Choosing operators to bound an observable: 8 electrons in 6 orbitals of methyl hydroperoxide with its O2–O3 bond stretched to 1.65 Å

Methyl hydroperoxide (CH₄O₂, SMILES COO, with its heavy atoms numbered from the left), with its O2–O3 bond stretched from 1.43 to 1.65 Å. Bond lengths in Å: C–H6 1.09. We keep 8 electrons in 6 atom-centred combinations of RHF/def2-SVP orbitals, and freeze the other 18. They are 1 = p(O2→O3), 2 = p(O3→O2), 3 = sp(O2), 4 = sp(C→H6), 5 = s(H6), 6 = pz(O3).

Let a_p and b_p remove an up and a down electron from orbital p, and E_pq = a_p†a_q + b_p†b_q. Then H = Σ h_pq E_pq + ½ Σ (pq|rs) (E_pq E_rs − δ_qr E_ps) is defined by these rounded integrals, with h_pq = h_qp and (pq|rs) = (qp|rs) = (rs|pq). Any others are set to zero. That can drop small repulsion integrals, apart from their mean field, which we add to h. With that and the rounding, this H is only a model of the active space. Energies are in millihartree.
h11 = −3716, h22 = −3512, h33 = −3896, h44 = −2523, h55 = −2085, h66 = −3267, h12 = −177, h13 = −223, h14 = 87, h15 = −11, h23 = −62, h24 = 18, h25 = −2, h34 = −31, h35 = −27, h45 = −417
(11|11) = 882, (11|22) = 410, (11|33) = 749, (11|44) = 328, (11|55) = 247, (11|66) = 341, (22|22) = 862, (22|33) = 330, (22|44) = 210, (22|55) = 159, (22|66) = 730, (33|33) = 898, (33|44) = 301, (33|55) = 241, (33|66) = 287, (44|44) = 809, (44|55) = 501, (44|66) = 194, (55|55) = 806, (55|66) = 149, (66|66) = 787
(12|12) = 10, (13|13) = 103, (14|14) = 3, (23|23) = 3, (26|26) = 47, (34|34) = 2, (45|45) = 17
(11|12) = −7, (11|13) = 54, (11|14) = 9, (11|15) = 4, (11|23) = 8, (11|24) = −5, (11|34) = 6, (11|35) = 8, (11|45) = −4, (22|12) = −4, (22|13) = 54, (22|14) = 2, (22|15) = 5, (22|23) = −24, (22|24) = −3, (22|25) = −6, (22|34) = 5, (22|35) = 3, (22|45) = −6, (33|12) = −18, (33|13) = −11, (33|14) = 10, (33|23) = 12, (33|24) = −4, (33|34) = 2, (33|35) = 10, (44|13) = −20, (44|14) = 2, (44|23) = 6, (44|24) = 4, (44|34) = −17, (44|35) = −6, (44|45) = 7, (55|12) = −2, (55|13) = −22, (55|14) = −2, (55|23) = 5, (55|24) = 3, (55|25) = −4, (55|34) = −10, (55|35) = −12, (55|45) = 33, (66|12) = −10, (66|13) = 40, (66|15) = 4, (66|23) = −21, (66|24) = −2, (66|25) = −4, (66|34) = 4, (66|35) = 2, (66|45) = −5
(12|13) = 10, (13|14) = 5, (13|15) = 4, (13|23) = −8, (13|34) = 6, (13|45) = −2, (26|36) = −2

E₀ is the lowest energy of this finite-basis H for 8 electrons with total spin 0. ⟨H⟩ is linear in the moments γ_pq = ⟨E_pq⟩ and Γ(pq|rs) = ⟨E_pq E_rs⟩ − δ_qr γ_ps, the spin-free one- and two-electron reduced density matrices (RDMs). As H is real, we can take the state to be real, with γ_pq = γ_qp and Γ(pq|rs) = Γ(rs|pq) = Γ(qp|sr). Minimizing ⟨H⟩ over all values of the moments that meet a chosen set of necessary conditions is a semidefinite program, and gives a lower bound (the variational 2-RDM method, or bootstrap).

Our operators are the excitations E_pq, the triplet excitations M_pq = √6 b_p†a_q, the singlet pairs S_pq = b_q a_p + b_p a_q, the triplet pairs T_pq = √6 a_q a_p, the hole pairs S† and T†, and c_p = √2 a_p and c†. The square roots only clear fractions. Averaging a state over all directions of its spin leaves γ and Γ unchanged, so we always do so, for trial states too. Then γ and Γ determine the averages of our operators' products. Normal ordering gives
⟨E_pq†E_rs⟩ = δ_pr γ_qs + Γ(qp|rs)
⟨S_pq†S_rs⟩ = Γ(pr|qs) + Γ(ps|qr)
⟨T_pq†T_rs⟩ = Γ(pr|qs) − Γ(ps|qr)
For holes, add 2δ_pq w_rs + 2δ_rs w_pq − δ_ps w_rq − δ_rq w_ps to each Γ(pq|rs), where w = δ − γ.

The N-representability conditions that we impose are:
- Sum rules, two for the number of electrons and one for the total spin: Σ γ_pp = 8, Σ_r Γ(pq|rr) = 7γ_pq and Σ_r Γ(pr|rq) = −2γ_pq.
- Box bounds: 0 ≤ γ_pp ≤ 2, 0 ≤ Γ(pp|qq) ≤ 4, and any other γ is within ±1 and Γ within ±2.
- ⟨A†A⟩ ≥ 0 for each single operator A above.
- The square O†O has ⟨O†O⟩ ≥ 0 for every real combination O of the operators in a chosen basis, so that their moment matrix ⟨A†B⟩ is positive semidefinite. It has a block for each type of operator, and the constant 1 counts as type E. Complete blocks give the P (S, T), Q (S†, T†) and G (E, M) conditions.

This H is small enough to diagonalize, so we do that first. To make a trial state, we take the main kets of the exact lowest state, and optimize and round their amplitudes. This trial state, which we don't normalize, gives an upper bound. In its kets, pq creates the singlet pair a_p†b_q† + a_q†b_p†, and pp creates a_p†b_p†.
ψ = 50|12 33 45 66⟩ + 47|12 33 44 66⟩ + 36|12 33 55 66⟩ + 32|22 33 45 66⟩ + 31|22 33 44 66⟩ + 29|11 33 45 66⟩ + 27|11 33 44 66⟩ + 23|22 33 55 66⟩ + 22|11 33 55 66⟩ + 8|11 24 33 66⟩ + 8|11 25 33 66⟩ − 6|14 22 33 66⟩ − 6|15 22 33 66⟩ + 5|25 33 44 66⟩ + 4|15 33 44 66⟩ − 4|24 33 55 66⟩ − 3|11 22 44 66⟩ − 3|11 22 45 66⟩ − 3|11 23 44 66⟩ − 3|11 23 45 66⟩ − 3|14 33 55 66⟩ − 2|11 22 55 66⟩ − 2|11 23 55 66⟩ − 2|13 22 44 66⟩ − 2|13 22 45 66⟩ − |11 22 33 45⟩ − |12 35 44 66⟩ − |13 22 55 66⟩
Its energy is U ≈ −16547.380, and its correlation energy, counted from the determinant of its most occupied natural orbitals, is 71. The orbitals hold 0.98, 1.03, 1.99, 1.10, 0.89 and 2.00 electrons, each rounded separately. By the gap we mean U minus the lower bound, and by a gain or loss a rise or fall of the lower bound. We also solve with complete blocks beforehand, and use that bound and E₀ to judge our progress and decide when to stop.

We want to bound X = γ45 in the lowest state with this number and spin. It is the bond order between orbitals 4 and 5, and is 0.966 in ψ. That lowest state has ⟨H⟩ ≤ U, so we add that to the conditions, and find the least and the greatest X that they allow. We start from 87 operators, and drop 29 that add little to the energy's bound. That gives this basis:
Block M: all but M16, M26, M33, M36, M46, M56, M61, M62, M63 and M66
Block S†: all but S36† and S56†
Block T†: all but T34† and T35†

We first find the interval that complete blocks allow, so that we can stop if ours gets nearly as narrow. At each step we look for single operators or groups of up to three that would rule out the solution at either end, and shortlist them by cheap estimates that use ψ. We try each candidate by solving for both ends again, and keep the one that narrows the interval most per operator. Those that we show or work through are picked afterwards: the winner, the best for each end and for the energy, and a sample that favours the better ones. We give each with the lowest eigenvalue that its block would have at each end's solution, and with what it would gain for the energy's own lower bound. The ends are rounded outwards, and their rises and falls follow from the rounded ends. Choices are made before rounding, and ties or very near ties are broken arbitrarily. Gains, losses and computed bounds follow from the rounded gaps, so a very small gain or loss shows as zero. Moments, matrix entries, weights and other diagnostics are each rounded from unrounded values, so they can disagree in the last digits, or show as zero when small. Numbers are computed in floating point unless they are called proved. Proved bounds are also rounded outwards, and the proof rounds U up. By the minimizer we mean the optimal moments, taken near their analytic centre if they aren't unique.

Step 1. Now 0.826 ≤ X ≤ 0.986, and the gap is 15.16. We try 19 candidates, and show 8.
The solution with the least X has γ11 = 1.016 (0.984 in ψ) and γ44 = 1.123 (1.100 in ψ). For A = T12†, B = T34† and C = T14†,
⟨A†A⟩ = 6 − 3γ11 − 3γ22 + Γ(11|22) − Γ(12|21) = 0.028
⟨A†B⟩ = Γ(13|24) − Γ(14|23) = 0.0184, ⟨B†B⟩ = 6 − 3γ33 − 3γ44 + Γ(33|44) − Γ(34|43) = 0.012
⟨A†C⟩ = −3γ24 + Γ(11|24) − Γ(12|41) = 0.145, ⟨B†C⟩ = −3γ13 + Γ(13|44) − Γ(14|43) = 0.022, ⟨C†C⟩ = 6 − 3γ11 − 3γ44 + Γ(11|44) − Γ(14|41) = 0.88
So O = A − 0.8B − 0.1C has ⟨O†O⟩ = −0.010, against 0.0028 in ψ.
add | eigenvalue at the least X | at the greatest | rise of the least X | fall of the greatest | gain for the energy
E22, E44, E45 | −0.050 | −0.0027 | 0.001 | 0.000 | 0.06
M26 | −0.000032 | −0.000007 | 0.000 | 0.000 | 0.00
M33 | −0.0031 | −0.0016 | 0.000 | 0.000 | 0.10
M61 | −0.00065 | −0.00075 | 0.000 | 0.000 | 0.00
S12, S22 | −0.11 | 0.010 | 0.009 | 0.000 | 0.99
S44, S45, S55 | −0.20 | −0.0067 | 0.064 | 0.001 | 8.01
S45, S55 | −0.20 | −0.0044 | 0.028 | 0.000 | 3.61
T34† | −0.010 | −0.0017 | 0.000 | 0.000 | 0.05
We keep S44, S45 and S55.

Step 2. Now 0.8905 ≤ X ≤ 0.9849, and the gap is 7.15. We try 22 candidates, and show 8.
The solution with the least X has Γ(25|66) = 0.32 (0.26 in ψ; coefficient −8 in ⟨H⟩, counting every term with this moment). For A = S26† and B = S56†,
⟨A†A⟩ = 2 − γ22 − γ66 + Γ(22|66) + Γ(26|62) = 0.000
⟨A†B⟩ = −γ25 + Γ(25|66) + Γ(26|65) = 0.008, ⟨B†B⟩ = 2 − γ55 − γ66 + Γ(55|66) + Γ(56|65) = 0
So O = A − B has ⟨O†O⟩ = −0.016, against 0.0001 in ψ.
add | at the least | at the greatest | rise | fall | energy
E21, E22, E44 | −0.064 | 0.043 | 0.0040 | 0.0000 | 0.12
E22, E44, E45 | −0.062 | −0.014 | 0.0035 | 0.0015 | 1.00
M33 | −0.0023 | −0.00078 | 0.0003 | 0.0001 | 0.09
S11, S12, S22 | −0.075 | −0.00091 | 0.0129 | 0.0001 | 0.13
S15 | −0.012 | −0.000089 | 0.0016 | 0.0001 | 0.09
S24 | −0.0021 | −0.000093 | 0.0000 | 0.0001 | 0.03
S25 | −0.000022 | −0.00010 | 0.0000 | 0.0001 | 0.01
S56† | −0.010 | −0.00026 | 0.0002 | 0.0001 | 0.05
We keep S11, S12 and S22.

Step 3. Now 0.9034 ≤ X ≤ 0.9848, and the gap is 7.02. We try 24 candidates, and show 9.
The solution with the least X has Γ(22|44) = 1.36 (1.14 in ψ). For A = E44, B = E22 and C = E45,
⟨A†A⟩ = γ44 + Γ(44|44) = 1.58
⟨A†B⟩ = Γ(22|44) = 1.36, ⟨B†B⟩ = γ22 + Γ(22|22) = 1.36
⟨A†C⟩ = γ45 + Γ(44|45) = 1.43, ⟨B†C⟩ = Γ(22|45) = 0.91, ⟨C†C⟩ = γ55 + Γ(45|54) = 1.45
So O = A − 0.6B − 0.6C has ⟨O†O⟩ = −0.10, against 0.17 in ψ.
add | at the least | at the greatest | rise | fall | energy
E14, E15, E25 | −0.018 | 0.0033 | 0.0011 | 0.0000 | 0.06
E22, E44, E45 | −0.062 | −0.014 | 0.0047 | 0.0015 | 1.17
E64, E65 | 0.0030 | −0.000010 | 0.0000 | 0.0000 | 0.00
S14 | −0.031 | −0.00012 | 0.0040 | 0.0000 | 0.07
S23, S24, S33 | −0.020 | −0.00021 | 0.0050 | 0.0000 | 0.48
S24 | −0.00094 | −0.00010 | 0.0001 | 0.0000 | 0.04
S36† | −0.0019 | −0.00012 | 0.0000 | 0.0000 | 0.04
S56† | −0.00084 | −0.00022 | 0.0000 | 0.0000 | 0.05
T34† | −0.0077 | −0.0020 | 0.0002 | 0.0000 | 0.01
We keep S14, which takes a singlet pair from p(O2→O3) and sp(C→H6).

Step 4. Now 0.9074 ≤ X ≤ 0.9848, and the gap is 6.95. We try 23 candidates, and show 6.
The solution with the least X has Γ(15|51) = −0.65 (−0.43 in ψ; coefficient 0 in ⟨H⟩). For A = E15, B = E14 and C = E32,
⟨A†A⟩ = γ55 + Γ(15|51) = 0.222
⟨A†B⟩ = γ45 + Γ(14|51) = 0.429, ⟨B†B⟩ = γ44 + Γ(14|41) = 0.809
⟨A†C⟩ = Γ(15|23) = −0.021, ⟨B†C⟩ = Γ(14|23) = −0.015, ⟨C†C⟩ = γ22 + Γ(23|32) = 0.017
So O = A − 0.5B + 0.5C has ⟨O†O⟩ = −0.014, against 0.11 in ψ.
add | at the least | at the greatest | rise | fall | energy
E14, E15, E32 | −0.010 | 0.0017 | 0.0005 | 0.0000 | 0.02
E21, E22, E44 | −0.045 | 0.042 | 0.0016 | 0.0000 | 0.15
E22, E44, E45 | −0.077 | −0.014 | 0.0054 | 0.0015 | 1.43
S23 | −0.018 | 0 | 0.0049 | 0.0000 | 0.19
S34 | −0.0054 | −0.00012 | 0.0015 | 0.0000 | 0.18
T34† | −0.011 | −0.0017 | 0.0002 | 0.0000 | 0.02
We keep S23, which takes a singlet pair from p(O3→O2) and sp(O2).

Step 5. Now 0.9123 ≤ X ≤ 0.9848, and the gap is 6.76. We try 19 candidates, and show 4.
The solution with the least X has Γ(22|44) = 1.39 (1.14 in ψ). For A = E44, B = E22 and C = E45,
⟨A†A⟩ = γ44 + Γ(44|44) = 1.60
⟨A†B⟩ = Γ(22|44) = 1.39, ⟨B†B⟩ = γ22 + Γ(22|22) = 1.36
⟨A†C⟩ = γ45 + Γ(44|45) = 1.44, ⟨B†C⟩ = Γ(22|45) = 0.91, ⟨C†C⟩ = γ55 + Γ(45|54) = 1.45
So O = A − 0.6B − 0.6C has ⟨O†O⟩ = −0.13, against 0.17 in ψ.
add | at the least | at the greatest | rise | fall | energy
E22, E44, E45 | −0.076 | −0.014 | 0.0058 | 0.0015 | 1.51
S33 | −0.0050 | −0.000007 | 0.0016 | 0.0000 | 0.16
S35 | −0.0035 | −0.00012 | 0.0011 | 0.0000 | 0.13
S66 | −0.0018 | 0 | 0.0005 | 0.0000 | 0.05
We keep E22, E44 and E45.

Step 6. Now 0.9181 ≤ X ≤ 0.9833, and the gap is 5.25. We try 26 candidates, and show 5.
The solution with the least X has Γ(22|44) = 1.28 (1.14 in ψ). For A = E44, B = E22, C = E45 and D = E21,
⟨A†A⟩ = γ44 + Γ(44|44) = 1.604
⟨A†B⟩ = Γ(22|44) = 1.281, ⟨B†B⟩ = γ22 + Γ(22|22) = 1.367
⟨A†C⟩ = γ45 + Γ(44|45) = 1.447, ⟨B†C⟩ = Γ(22|45) = 0.940, ⟨C†C⟩ = γ55 + Γ(45|54) = 1.44
⟨A†D⟩ = Γ(12|44) = 0.948, ⟨B†D⟩ = γ12 + Γ(12|22) = 1.306, ⟨C†D⟩ = Γ(12|45) = 0.735, ⟨D†D⟩ = γ11 + Γ(12|21) = 1.62
So O = A − 0.8B − 0.6C + 0.4D has ⟨O†O⟩ = −0.057, against 0.11 in ψ.
add | at the least | at the greatest | rise | fall | energy
E11, E12, E21 | −0.077 | −0.030 | 0.0119 | 0.0018 | 1.59
E21 | −0.032 | −0.0073 | 0.0050 | 0.0005 | 0.62
E41 | −0.0067 | −0.0027 | 0.0012 | 0.0005 | 0.29
E54, E55 | −0.026 | −0.017 | 0.0042 | 0.0031 | 1.55
M61 | −0.028 | −0.00025 | 0.0010 | 0.0000 | 0.02
We keep E21, which moves an electron from p(O2→O3) to p(O3→O2).

Step 7. Now 0.9231 ≤ X ≤ 0.9828, and the gap is 4.63. We try 29 candidates, and show 10.
The solution with the least X has Γ(35|54) = −0.07 (−0.02 in ψ; coefficient 0 in ⟨H⟩) and Γ(34|55) = 0.05 (0.01 in ψ; coefficient −20 in ⟨H⟩). For A = T35†, B = T45† and C = T15†,
⟨A†A⟩ = 6 − 3γ33 − 3γ55 + Γ(33|55) − Γ(35|53) = 0
⟨A†B⟩ = −3γ34 + Γ(34|55) − Γ(35|54) = 0.011, ⟨B†B⟩ = 6 − 3γ44 − 3γ55 + Γ(44|55) − Γ(45|54) = 0.077
⟨A†C⟩ = −3γ13 + Γ(13|55) − Γ(15|53) = −0.04, ⟨B†C⟩ = −3γ14 + Γ(14|55) − Γ(15|54) = 0.38, ⟨C†C⟩ = 6 − 3γ11 − 3γ55 + Γ(11|55) − Γ(15|51) = 1.90
So O = A − 0.9B + 0.2C has ⟨O†O⟩ = −0.034, against 0.0083 in ψ.
add | at the least | at the greatest | rise | fall | energy
1 | −0.0015 | −0.0015 | 0.0003 | 0.0002 | 0.07
E11, E12 | −0.043 | −0.020 | 0.0069 | 0.0013 | 0.97
E11, E12, E55 | −0.048 | −0.023 | 0.0070 | 0.0013 | 0.97
E11, E12, E66 | −0.049 | −0.021 | 0.0075 | 0.0013 | 0.97
E14 | −0.0055 | −0.00049 | 0.0011 | 0.0001 | 0.11
E41 | −0.0056 | −0.0026 | 0.0012 | 0.0004 | 0.22
E54, E55 | −0.012 | −0.015 | 0.0020 | 0.0027 | 1.06
S33 | −0.0048 | −0.000004 | 0.0013 | 0.0000 | 0.10
T34† | −0.0049 | −0.0037 | 0.0001 | 0.0001 | 0.03
T35† | −0.021 | −0.0017 | 0.0008 | 0.0000 | 0.01
We keep E11 and E12.

Step 8. Now 0.9300 ≤ X ≤ 0.9815, and the gap is 3.66. We try 25 candidates, and show 6.
The solution with the least X has Γ(34|43) = −1.111 (−1.096 in ψ; coefficient 2 in ⟨H⟩) and Γ(11|34) = 0.06 (0.01 in ψ; coefficient 12 in ⟨H⟩). For A = E34, B = E11 and C = E45,
⟨A†A⟩ = γ44 + Γ(34|43) = 0.0023
⟨A†B⟩ = Γ(11|34) = 0.064, ⟨B†B⟩ = γ11 + Γ(11|11) = 1.30
⟨A†C⟩ = Γ(34|54) = 0.018, ⟨B†C⟩ = Γ(11|45) = 0.91, ⟨C†C⟩ = γ55 + Γ(45|54) = 1.44
So O = A − 0.07B + 0.03C has ⟨O†O⟩ = −0.0017, against 0.0057 in ψ.
add | at the least | at the greatest | rise | fall | energy
E23, E34, E35 | −0.025 | −0.013 | 0.0036 | 0.0014 | 0.64
E24, E54, E66 | −0.023 | −0.0061 | 0.0035 | 0.0006 | 0.23
E34 | −0.016 | −0.0071 | 0.0024 | 0.0004 | 0.34
E54 | −0.0040 | −0.0018 | 0.0007 | 0.0002 | 0.09
E54, E55 | −0.010 | −0.010 | 0.0009 | 0.0018 | 0.37
S24 | −0.0060 | −0.00023 | 0.0007 | 0.0001 | 0.08
We keep E34, which moves an electron from sp(C→H6) to sp(O2).

Step 9. Now 0.9324 ≤ X ≤ 0.9811, and the gap is 3.32. We try 28 candidates, and show 7.
The solution with the greatest X has γ55 = 0.919 (0.889 in ψ) and Γ(56|65) = −0.918 (−0.889 in ψ; coefficient 0 in ⟨H⟩). For A = S56† and B = S46†,
⟨A†A⟩ = 2 − γ55 − γ66 + Γ(55|66) + Γ(56|65) = 0
⟨A†B⟩ = −γ45 + Γ(45|66) + Γ(46|65) = −0.00077, ⟨B†B⟩ = 2 − γ44 − γ66 + Γ(44|66) + Γ(46|64) = 0.0006
So O = A + 0.7B has ⟨O†O⟩ = −0.00078, against 0.00012 in ψ.
add | at the least | at the greatest | rise | fall | energy
E13 | −0.0031 | −0.0036 | 0.0012 | 0.0009 | 0.29
E35 | −0.0048 | −0.00063 | 0.0002 | 0.0000 | 0.00
E54, E55 | −0.0040 | −0.0089 | 0.0005 | 0.0015 | 0.19
M33 | −0.0033 | −0.0014 | 0.0002 | 0.0001 | 0.05
S33 | −0.0046 | −0.00054 | 0.0015 | 0.0000 | 0.10
S33, S34 | −0.0055 | −0.0011 | 0.0023 | 0.0001 | 0.21
S56† | −0.00080 | −0.00059 | 0.0000 | 0.0000 | 0.02
We keep E13, which moves an electron from sp(O2) to p(O2→O3).

Step 10. Now 0.9336 ≤ X ≤ 0.9802, and the gap is 3.03. We try 28 candidates, and show 8.
add | at the least | at the greatest | rise | fall | energy
E14, E41, E55 | −0.015 | −0.00056 | 0.0063 | 0.0002 | 0.18
E14, E55 | −0.010 | −0.00027 | 0.0020 | 0.0001 | 0.03
E25, E55, E66 | −0.017 | −0.00060 | 0.0036 | 0.0002 | 0.14
E32 | −0.0023 | −0.0019 | 0.0001 | 0.0001 | 0.02
E35 | −0.0035 | −0.0013 | 0.0001 | 0.0001 | 0.01
E54 | −0.0019 | −0.00071 | 0.0003 | 0.0001 | 0.02
E54, E55 | −0.0019 | −0.0067 | 0.0005 | 0.0009 | 0.09
S33 | −0.0045 | −0.000085 | 0.0014 | 0.0000 | 0.11
We keep E14, E41 and E55.

Step 11. Now 0.9399 ≤ X ≤ 0.9800, and the gap is 2.846. We try 25 candidates, and show 8.
add | at the least | at the greatest | rise | fall | energy
1 | −0.0015 | −0.00019 | 0.0019 | 0.0001 | 0.200
E31 | −0.0054 | −0.0040 | 0.0004 | 0.0002 | 0.062
E32, E54, E66 | −0.017 | −0.0087 | 0.0027 | 0.0008 | 0.413
E33 | −0.0026 | −0.00041 | 0.0020 | 0.0001 | 0.224
E54 | −0.011 | −0.0065 | 0.0012 | 0.0007 | 0.203
S15, S33, S34 | −0.0046 | −0.0012 | 0.0008 | 0.0002 | 0.139
S34 | −0.0023 | −0.00065 | 0.0007 | 0.0002 | 0.109
S35 | −0.0017 | −0.00057 | 0.0006 | 0.0001 | 0.095
We keep E33, which counts the electrons in sp(O2).

Step 12. Now 0.9419 ≤ X ≤ 0.9799, and the gap is 2.622. We try 23 candidates, and show 7.
The solution with the greatest X has Γ(44|55) = 0.561 (0.584 in ψ) and Γ(45|54) = 0.545 (0.567 in ψ; coefficient 17 in ⟨H⟩). For A = S44, B = S45, C = S14 and D = S15,
⟨A†A⟩ = 2Γ(44|44) = 1.03589
⟨A†B⟩ = 2Γ(44|45) = 1.066396, ⟨B†B⟩ = Γ(44|55) + Γ(45|54) = 1.10584
⟨A†C⟩ = 2Γ(14|44) = −0.13864, ⟨B†C⟩ = Γ(14|45) + Γ(15|44) = −0.07791, ⟨C†C⟩ = Γ(11|44) + Γ(14|41) = 0.5451
⟨A†D⟩ = 2Γ(14|54) = −0.12118, ⟨B†D⟩ = Γ(14|55) + Γ(15|54) = −0.06945, ⟨C†D⟩ = Γ(11|45) + Γ(14|51) = 0.4828, ⟨D†D⟩ = Γ(11|55) + Γ(15|51) = 0.4457
So O = A − 0.96B + 0.22C − 0.11D has ⟨O†O⟩ = −0.00014, against 0.0026 in ψ.
add | at the least | at the greatest | rise | fall | energy
E25 | −0.00059 | −0.00052 | 0.0003 | 0.0001 | 0.039
E31 | −0.0070 | −0.0045 | 0.0005 | 0.0002 | 0.096
E54 | −0.013 | −0.0069 | 0.0017 | 0.0009 | 0.355
S15 | −0.00093 | −0.00035 | 0.0002 | 0.0000 | 0.026
S15, S33, S34 | −0.0036 | −0.0010 | 0.0007 | 0.0001 | 0.088
S56† | −0.0041 | −0.0011 | 0.0001 | 0.0000 | 0.015
T35† | −0.0021 | −0.0022 | 0.0002 | 0.0000 | 0.015
We keep E54, which moves an electron from sp(C→H6) to s(H6).

Step 13. Now 0.9436 ≤ X ≤ 0.9790, and the gap is 2.267. We try 22 candidates, and show 9.
The solution with the least X has Γ(55|55) = 0.26 (0.30 in ψ). For A = S55, B = S45 and C = S15,
⟨A†A⟩ = 2Γ(55|55) = 0.52066
⟨A†B⟩ = 2Γ(45|55) = 0.78130, ⟨B†B⟩ = Γ(44|55) + Γ(45|54) = 1.18047
⟨A†C⟩ = 2Γ(15|55) = −0.0325, ⟨B†C⟩ = Γ(14|55) + Γ(15|54) = −0.1066, ⟨C†C⟩ = Γ(11|55) + Γ(15|51) = 0.395
So O = A − 0.67B − 0.1C has ⟨O†O⟩ = −0.00020, against 0.0050 in ψ.
add | at the least | at the greatest | rise | fall | energy
E23 | −0.0010 | −0.00025 | 0.0001 | 0.0000 | 0.009
E43 | −0.0014 | −0.00045 | 0.0013 | 0.0002 | 0.174
E53 | −0.0011 | −0.00042 | 0.0010 | 0.0002 | 0.150
M33 | −0.0050 | −0.0049 | 0.0004 | 0.0001 | 0.060
S13, S33, S34 | −0.0040 | −0.0018 | 0.0008 | 0.0001 | 0.094
S15 | −0.0010 | −0.00030 | 0.0002 | 0.0000 | 0.026
S24 | −0.00077 | −0.00016 | 0.0001 | 0.0000 | 0.016
S33 | −0.00065 | −0.00069 | 0.0000 | 0.0000 | 0.006
S33, S34 | −0.0037 | −0.0017 | 0.0007 | 0.0001 | 0.092
We keep E43, which moves an electron from sp(O2) to sp(C→H6).

We have added 22 operators. We stop here to keep the program small. A greedy search for the energy's bound, in which we allow larger groups, would have added the constant, E11, E12, E13, E14, E15, E21, E22, E23, E25, E34, E41, E42, E43, E44, E45, E54, E55, S14, S44, S45 and S55 instead.
basis | least X | greatest X | energy's gap
chosen for X | 0.944 | 0.979 | 2.093
chosen for the energy | 0.945 | 0.979 | 1.966
complete | 0.948 | 0.978 | 1.685

For a proof, we bound H + fX from below with our basis, where 1/|f| is about the multiplier of the energy condition at each end. The certificates, rounded to rational numbers and verified in exact arithmetic, prove that in every state with this number and spin:
⟨H⟩ + 200X ≥ −16358.40, so ⟨H⟩ ≤ −16547.37 gives X ≥ 0.944.
⟨H⟩ − 330X ≥ −16870.36, so ⟨H⟩ ≤ −16547.37 gives X ≤ 0.979.
So we have proved 0.944 ≤ X ≤ 0.979 in the lowest state of this H with this number and spin. The exact state from our earlier diagonalization has X ≈ 0.965.